Gap of a frustration-free condensate with 3 modes

N bosons with annihilators a, b, c have the Hamiltonian H/N, where H = 3B₁†B₁ + 2B₂†B₂ + 2B₃†B₃ + 3B₄†B₄ and
B₁ = ab − b²
B₂ = 4ab − c²
B₃ = 2ac − c²
B₄ = 2bc − c²
Bound the least nonzero level Δ as N → ∞.

All bounds are rounded outwards (lower ones down, upper ones up). The percentage width comes from the printed bounds.

H is a sum of positive terms hᵢⱼ, one for each pair of particles. On monomials in the creation operators it acts by differentiation, and is an integer matrix. Two particles: H = [[35,0,−6,0,−16], [0,8,0,0,−8], [−3,0,6,0,0], [0,0,0,12,−12], [−8,−4,0,−6,14]] on ab,ac,b²,bc,c²; and H = 0 on any other pair. So a pair term has norm at most 40.961.

Upper bounds. A condensate φ on which every B vanishes has zero energy. Move one boson to an eigenvector of the weighted sum of ∇B∇Bᵀ/|φ|². That state is an eigenstate of H/N up to an error of order 1/√N, so each nonzero eigenvalue x is at least Δ. For example, by amplitudes a:b:c,
1:0:0 has [[0,0,0], [0,35,0], [0,0,8]], x(x − 8)(x − 35) = 0, so Δ ≤ 8.
1:1:2 has [[67,29,−48], [29,83,−56], [−48,−56,52]]/6, x(3x² − 101x + 590) = 0, so Δ ≤ (101 − √3121)/6 ≤ 7.5224.

Lower bounds. H² sums products of pair terms that coincide (≥ 0), share one particle (T) or are disjoint (R ≥ 0). If T + tR ≥ κH for n particles and some fixed t, averaging over the n-subsets of N particles gives T + tR(n − 3)/(N − 3) ≥ κH(N − 2)/(n − 2). For large N the left side is at most H², so Δ ≥ κ/(n − 2). For n = 3, κ is the least generalized eigenvalue away from the zero mode. On the class of connected states on which H acts:
a²b,a²c,ab²,abc,ac²,b³,b²c,bc²,c³: H = [[70,0,−6,0,−16,0,0,0,0], [0,16,0,0,−8,0,0,0,0], [−6,0,76,0,0,−18,0,−16,0], [0,0,0,55,−12,0,−6,−8,−48], [−16,−8,0,−6,30,0,0,0,−24], [0,0,−6,0,0,18,0,0,0], [0,0,0,−3,0,0,30,−12,0], [0,0,−16,−4,0,0,−12,38,−36], [0,0,0,−8,−8,0,0,−12,42]], T = [[2450,0,−630,0,−816,108,0,96,384], [0,128,0,0,−192,0,0,0,192], [−630,0,3380,0,48,−954,0,−1040,576], [0,0,0,1848,−452,0,−264,−112,−1728], [−816,−192,48,−226,864,0,36,240,−912], [36,0,−318,0,0,270,0,48,0], [0,0,0,−132,36,0,576,−480,432], [96,0,−1040,−56,240,144,−480,1448,−1752], [128,64,192,−288,−304,0,144,−584,1488]], κ = 3.179
So Δ ≥ 3.17.

Lower bounds on Δ as n grows. Knabe's version uses only the n-particle gap ε and the pair term's norm, and the other columns are κ/(n − 2):
n | largest matrix | gap ε of H ≥ | Knabe (ε − 40.961)/(n − 2) | t = 0 | t = 1 | t = 100 | seconds
3 | 9 | 13.03 | none | 3.17 | 3.17 | 3.17 | 0.02
4 | 14 | 18.02 | none | 3.31 | 3.85 | 6.05 | 0.02
5 | 20 | 23.95 | none | 3.36 | 4.47 | 6.97 | 0.02
7 | 35 | 38.55 | none | 3.40 | 5.55 | 7.472 | 0.02
10 | 65 | 63.44 | 2.80 | 3.42 | 6.56 | 7.510 | 0.03
15 | 135 | 102 | 4.69 | 3.43 | 7.00 | 7.5156 | 0.09
25 | 350 | 177.5 | 5.93 | 3.44 | 7.24 | 7.5186 | 0.7

So 7.5186 ≤ Δ ≤ 7.5224, a width of 0.051% of the upper bound. A worst state (uncertified) at n = 25, t = 100 has mean composition 18:18:64%, against 17:17:67% (100% in all before rounding) for the best condensate above.